Ground-state bootstrap of three coupled Kerr oscillators with two- and three-photon driving

Bosonic modes a, b and c have, with no cut-off on the number of quanta,
  H = a†²a² − 0.25(a†² + a²) + 2b†²b² + b†b + (b†³ + b³) + 2c†²c² − 2c†c − a†b†ab − 0.25(b†²c² + c†²b²).
Bound its lowest eigenvalue E₀ on both sides.

Bounds, including derived ones, are rounded outwards (lower ones down, upper ones up). Widths, growth factors and percentages come from the printed numbers.

H conserves 2b†b − c†c modulo 6. Means are taken in a ground state, averaged over all phase rotations that fix H and complex conjugation, so they are real. The equations of motion are
  [a, H] = 2a†a² − b†ab − 0.5a†
  [b, H] = −a†ab + 4b†b² − 0.5b†c² + 3b†² + b
  [c, H] = −0.5c†b² + 4c†c² − 2c
Stationarity, ⟨[O, H]⟩ = 0, gives
  O = a²: 4⟨a†a³⟩ − 2⟨b†a²b⟩ + 2⟨a²⟩ − ⟨a†a⟩ − 0.5 = 0
  O = b³: −3⟨a†ab³⟩ + 12⟨b†b⁴⟩ − 1.5⟨b†b²c²⟩ + 9⟨b†²b²⟩ + 15⟨b³⟩ − 1.5⟨bc²⟩ + 18⟨b†b⟩ + 6 = 0
  O = c†²b²: −2⟨a†c†²ab²⟩ + 8⟨b†c†²b³⟩ + ⟨b†²c†b²c⟩ − 8⟨c†³b²c⟩ − ⟨b†c†²bc²⟩ + 6⟨b†b²c²⟩ + 0.5⟨b†²b²⟩ + 6⟨c†²b²⟩ − 0.5⟨c†²c²⟩ + 6⟨bc²⟩ = 0
No operator lowers the ground energy, so ⟨O†[H, O]⟩ ≥ 0:
  O = a: −2⟨a†²a²⟩ + ⟨a†b†ab⟩ + 0.5⟨a²⟩ ≥ 0
  O = a†: 2⟨a†²a²⟩ − ⟨a†b†ab⟩ − 0.5⟨a²⟩ + 4⟨a†a⟩ − ⟨b†b⟩ ≥ 0
  O = b: ⟨a†b†ab⟩ − 4⟨b†²b²⟩ + 0.5⟨c†²b²⟩ − 3⟨b³⟩ − ⟨b†b⟩ ≥ 0
  O = b†: −⟨a†b†ab⟩ + 4⟨b†²b²⟩ − 0.5⟨c†²b²⟩ + 3⟨b³⟩ − ⟨a†a⟩ + 9⟨b†b⟩ + 1 ≥ 0
  O = a†a: ⟨a²⟩ ≥ 0
  O = a†b: 3⟨a†²b†a²b⟩ − 5⟨a†b†²ab²⟩ + 0.5⟨a†c†²ab²⟩ − 3⟨a†ab³⟩ − 0.5⟨b†a²b⟩ + 5⟨a†b†ab⟩ − 5⟨b†²b²⟩ + 0.5⟨c†²b²⟩ − 3⟨b³⟩ − ⟨b†b⟩ ≥ 0

With squares only, the optimum has ⟨(b†b − 1)(b†b − 2)⟩ = −0.18, which no whole number of quanta allows. Imposing the sign of such products, near the mean numbers that diagonalization gives for the Kerr modes and their total, closes 33% of its distance from the best upper bound found below.

By themselves, squares O†O with O above degree 2 add nothing, since their leading terms can't cancel. They count in the rows that impose both ⟨O†O⟩ ≥ 0 and ⟨O†[H, O]⟩ ≥ 0, which do not use the products. The table has the least and greatest ⟨H⟩ that the constraints allow, for all O up to a degree, from exactly checked semidefinite duals. The width between them is relative to 2.60, the best upper bound's gain over the best coherent state, whose energy is about −0.594.

constraints | free moments | lower | upper | width | seconds
squares only | 17 | −3.696 | none | — | 0.1
squares and such products | 17 | −3.529 | none | — | 0.2
both, degree 2 | 31 | −3.66 | −0.42 | 1.2 | 0.2
both, degree 3 | 98 | −3.237 | −1.52 | 0.66 | 0.8
both, degree 4 | 244 | −3.1931 | −2.48 | 0.27 | 19

A trial state with 18 oscillator states a mode gives E₀ ≤ −3.1919. With constraints left out at degree 3, each bound's distance from the opposite end of the best interval, [−3.1931, −3.1919], grows by the factor in brackets:

restriction | lower | upper
O above degree 2 only annihilates | −3.54 (×7.7) | −0.45 (×1.6)
O above degree 2 has at most one creation operator | −3.49 (×6.6) | −0.45 (×1.6)
no O above degree 2 mixes modes | −3.66 (×10) | −0.42 (×1.7)
⟨O†[H, O]⟩ ≥ 0 only to degree 2, stationarity kept | −3.238 (×1.0) | −0.49 (×1.6)
⟨O†O⟩ only to degree 2 | −3.66 (×10) | −1.22 (×1.2)

With ⟨H⟩ at most the trial state's energy, the constraints bound other means, beside uncertified values.

mean of | certified at degree 3 | an optimum with squares only
a†a | [1.00, 1.39] | 1.48
b†b | [1.07, 1.31] | 1.77
c†c | [0.98, 1.18] | 1.21
a†²a² | [0.14, 0.64] | 0.86
a†² + a² | [0.70, 1.08] | 1.35
a†b†ab | [1.17, 1.78] | 2.62

The best coherent state, rounded to a = 0.7, b = −0.6 and c = −0.7, gives E₀ ≤ −0.582. On the Fock states |1, 1, 1⟩, |1, 2, 3⟩, |1, 4, 1⟩, |3, 1, 1⟩, |3, 4, 1⟩,
  H = [−2, 0, 2√6, −0.25√6, 0; 0, 10, −1.5√2, 0, 0; 2√6, −1.5√2, 22, 0, −0.25√6; −0.25√6, 0, 0, 2, 2√6; 0, 0, −0.25√6, 2√6, 20],
and the vector (1, −0.03, −0.2, 0.16, −0.04) gives E₀ ≤ −3.07. The ratio ⟨a†²a²⟩/⟨a†a⟩² is in [0.07, 0.64], so the number distribution is narrower than Poisson's.